Two fermions and an impurity in a one-dimensional trap

Two identical fermions A of mass 1 and an atom B of mass 1 move on a continuous line, each in a harmonic trap with ħ = ω = 1. Pairs repel by gδ(x − x′), with g(AB) = 3. E is the lowest level of even parity of the internal motion, without the centre of mass's ½.

Bounds are rounded outwards (lower ones down, upper ones up); a tiny safety margin can shift even round values. Gaps come from the printed numbers.

In mass-scaled coordinates this is a plane oscillator, where a pair of reduced mass μ makes a δ line of strength γ = g√μ: 3√(1/2) = 2.1213 for AB. Each ordering fills a wedge of angle φ, with cos²φ = (1/2) × (1/2)/1² = 1/4 (60.00°) for AAB and cos²φ = (1/2) × (1/2)/1² = 1/4 (60.00°) for ABA. Free levels are 3, 5, 5, 7, 7, 7, 9, 9, …, and hard cores on all three pairs give 1 + 180°/60.00° in AAB, so 3 ≤ E ≤ 4.

In the free state with (1, 1) quanta along and across AA, √π V = 2 × 2.1213 × 9/16 ≈ 2.386, so first order estimates 3 + 2.386/√π = 4.346, beyond even the hard-core value.

Weinstein weakens each line by letting it act on only n Hermite modes. With G their free resolvent, each negative eigenvalue of 1/γ + G(ε) is a level lifted above ε. Take ε = 3.25 and the mode exp(−x²/2), which leaves 2.75 for the motion across. On one line G = Γ(−1.125)/2Γ(−0.625) = −1.0215. Between lines √π G = Σⱼ C(2j, j) 4⁻ʲ cos²ʲφ/(2j + 1 − ε):
AB and the other AB: −1/2.25 − (1/8)/0.25 + (3/128)/1.75 + (5/1024)/3.75 + 0.00107/5.75 + …, so the whole series gives G = −0.5244.
On the normalized difference of the AB modes, 1/γ + G = 0.4714 − 1.0215 + 0.5244 ≈ −0.026. Of one free level under 3.25, none can stay, so E ≥ 3.25. At 3.3, 0.120 lifts zero of one, too few.

Rayleigh–Ritz with polynomials in each wedge's polar coordinates gives upper bounds. Gaps are relative to the shift from 3, about 0.639.
n | trial functions | lower | upper | gap | time
1 | hard cores | 3.25 | 4.00 | 117% | 40 ms
2 | 10 | 3.638 | 3.676 | 5.9% | 50 ms
4 | 36 | 3.6387705 | 3.6387797 | 0.0014% | 50 ms
8 | 78 | 3.63877054 | 3.63877057 | 4.7×10⁻⁶% | 70 ms
So 3.63877054 ≤ E ≤ 3.63877057.

The same methods enclose the other low levels of this symmetry.
level | free | bounds (lower at n = 8) | all cores hard
second | 5 | [5.571471, 5.571472] | 3 + 180°/60.00° ≈ 6.000 in AAB
third | 5 | [5.866046, 5.866047] | 1 + 360°/60.00° ≈ 7.000 in AAB
fourth | 7 | [7.000000, 7.000001] | 1 + 360°/60.00° ≈ 7.000 in ABA
fifth | 7 | [7.522194, 7.522195] | 5 + 180°/60.00° ≈ 8.000 in AAB
sixth | 7 | [7.833399, 7.833402] | 3 + 360°/60.00° ≈ 9.000 in AAB

Scaling all couplings:
g(AB) | lower at n = 16 | upper
0.3 | 3.1233342 | 3.1233343
1.5 | 3.4454255 | 3.4454256
6 | 3.7946122 | 3.7946123
30 | 3.9556612 | 3.9556613